A sum of squares for two coupled anharmonic coordinates

(a) A particle in two dimensions has H = −∇² + V with V = x⁴/4 + y⁴/2 − x²y/4 − xy² + 2x² + y² (ħ²/2m = 1). E₀ is its lowest energy. Enclose E₀ between a sum of squares and a Gaussian.
(b) As in (a), with V = 4x⁴ + y⁴/2 − x²y/4 − xy² + 2x² + y².
(c) As in (a), with V = 9x⁴ + y⁴/2 − x²y/4 − xy² + 2x² + y².

Bounds are rounded outwards (lower ones down, upper ones up). Gaps and percentages come from the rounded numbers as printed.

(a) For any real vector field W, H = ΣAᵢ†Aᵢ + U with Aᵢ = ∂ᵢ + Wᵢ and U = V + div W − |W|². So E₀ ≥ min U.

W = (9x/8, 9y/8) has div W = 9/4 and |W|² = 81x²/64 + 81y²/64, so
  U = x⁴/4 + y⁴/2 − x²y/4 − xy² + 47x²/64 − 17y²/64 + 9/4
    = (1/4)(x² − 2y²/3 + y/6 + 13/96)² + (7/18)(y² − 6x/7 + y/14 − 223/448)² + (1/3)(xy − x/2 − y/2)² + (25/84)(x − y/5 − 223/400)² + (1/16)(y − 2/5)² + 83827/40960
and E₀ ≥ 83827/40960 > 2.04.

W = (5x/4, y) has div W = 9/4 and |W|² = 25x²/16 + y², so
  U = x⁴/4 + y⁴/2 − x²y/4 − xy² + 7x²/16 + 9/4
    = (1/4)(x² − y²/2 − 1/8)² + (7/16)(y² − 6x/7 − 5/28)² + (1/4)(xy − x/2 − y/2)² + (13/112)(x − 7y/13 − 15/26)² + (3/104)(y − 5/4)² + 275/128
and E₀ ≥ 275/128 > 2.14.

Upper bound. Let ψ² be Gaussian with covariance C = [[α, κ], [κ, β]] and mean (x₀, y₀), so that its kinetic energy is tr C⁻¹/4. Here ⟨V⟩ = x₀⁴/4 + 3x₀²α/2 + 3α²/4 + y₀⁴/2 + 3y₀²β + 3β²/2 − x₀²y₀/4 − x₀κ/2 − y₀α/4 − x₀y₀² − x₀β − 2y₀κ + 2x₀² + 2α + y₀² + β. With α = 1/3, β = 1/3, κ = 0, x₀ = 0 and y₀ = 0, E₀ ≤ (3/4 + 3/4) + (1/12 + 1/6 + 2/3 + 1/3) = 11/4 = 2.75.

So 2.14 ≤ E₀ ≤ 2.75, a gap of 22% of the zero-point energy. Numerically (uncertified) E₀ ≈ 2.716. On the same scale the lower bounds 2.04 and 2.14 miss it by 25% and 21%, and the upper by 1.3%.

(b) W = (5x/4, 5y/4) has div W = 5/2 and |W|² = 25x²/16 + 25y²/16, so
  U = 4x⁴ + y⁴/2 − x²y/4 − xy² + 7x²/16 − 9y²/16 + 5/2
    = 4(x² − y²/16 − 5/128)² + (31/64)(y² − 16x/31 − 213/248)² + (1/2)(xy − x/4 − y/2)² + (585/992)(x − 62y/585 − 71/195)² + (277/2340)(y − 213/1108)² + 18207/8864
and E₀ ≥ 18207/8864 > 2.05.

W = (2x, y) has div W = 3 and |W|² = 4x² + y², so
  U = 4x⁴ + y⁴/2 − x²y/4 − xy² − 2x² + 3
    = 4(x² − y²/8 − y/32 − 1/4)² + (7/16)(y² − y/28 − 2/3)² + (xy − y/2)² + (53/672)(y − 28/53)² + 2417/954
and E₀ ≥ 2417/954 > 2.53.

Upper bound. Here ⟨V⟩ = 4x₀⁴ + 24x₀²α + 12α² + y₀⁴/2 + 3y₀²β + 3β²/2 − x₀²y₀/4 − x₀κ/2 − y₀α/4 − x₀y₀² − x₀β − 2y₀κ + 2x₀² + 2α + y₀² + β. With α = 1/5, β = 2/5, κ = 0, x₀ = 0 and y₀ = 0, E₀ ≤ (5/4 + 5/8) + (12/25 + 6/25 + 2/5 + 2/5) = 679/200 < 3.40.

So 2.53 ≤ E₀ ≤ 3.40, a gap of 26% of the zero-point energy. Numerically (uncertified) E₀ ≈ 3.341. On the same scale the lower bounds 2.05 and 2.53 miss it by 39% and 24%, and the upper by 1.8%.

(c) W = (4x/3, 4y/3) has div W = 8/3 and |W|² = 16x²/9 + 16y²/9, so
  U = 9x⁴ + y⁴/2 − x²y/4 − xy² + 2x²/9 − 7y²/9 + 8/3
    = 9(x² − y²/24 − y/72 − 7/162)² + (31/64)(y² − 8x/31 − y/93 − 916/837)² + (3/4)(xy − y/2)² + (30/31)(x − y/720 − 229/1620)² + (1049/17280)(y − 1756/9441)² + 6446/3147
and E₀ ≥ 6446/3147 > 2.048.

W = (2x, y) has div W = 3 and |W|² = 4x² + y², so
  U = 9x⁴ + y⁴/2 − x²y/4 − xy² − 2x² + 3
    = 9(x² − y²/18 − y/72 − 1/9)² + (17/36)(y² − y/68 − 8/17)² + (xy − y/2)² + (133/1632)(y − 4/19)² + 317/114
and E₀ ≥ 317/114 > 2.780.

Upper bound. Here ⟨V⟩ = 9x₀⁴ + 54x₀²α + 27α² + y₀⁴/2 + 3y₀²β + 3β²/2 − x₀²y₀/4 − x₀κ/2 − y₀α/4 − x₀y₀² − x₀β − 2y₀κ + 2x₀² + 2α + y₀² + β. With α = 1/6, β = 1/3, κ = 0, x₀ = 0 and y₀ = 0, E₀ ≤ (3/2 + 3/4) + (3/4 + 1/6 + 1/3 + 1/3) = 23/6 < 3.834.

So 2.780 ≤ E₀ ≤ 3.834, a gap of 28% of the zero-point energy. Numerically (uncertified) E₀ ≈ 3.7747. On the same scale the lower bounds 2.048 and 2.780 miss it by 46% and 26%, and the upper by 1.6%.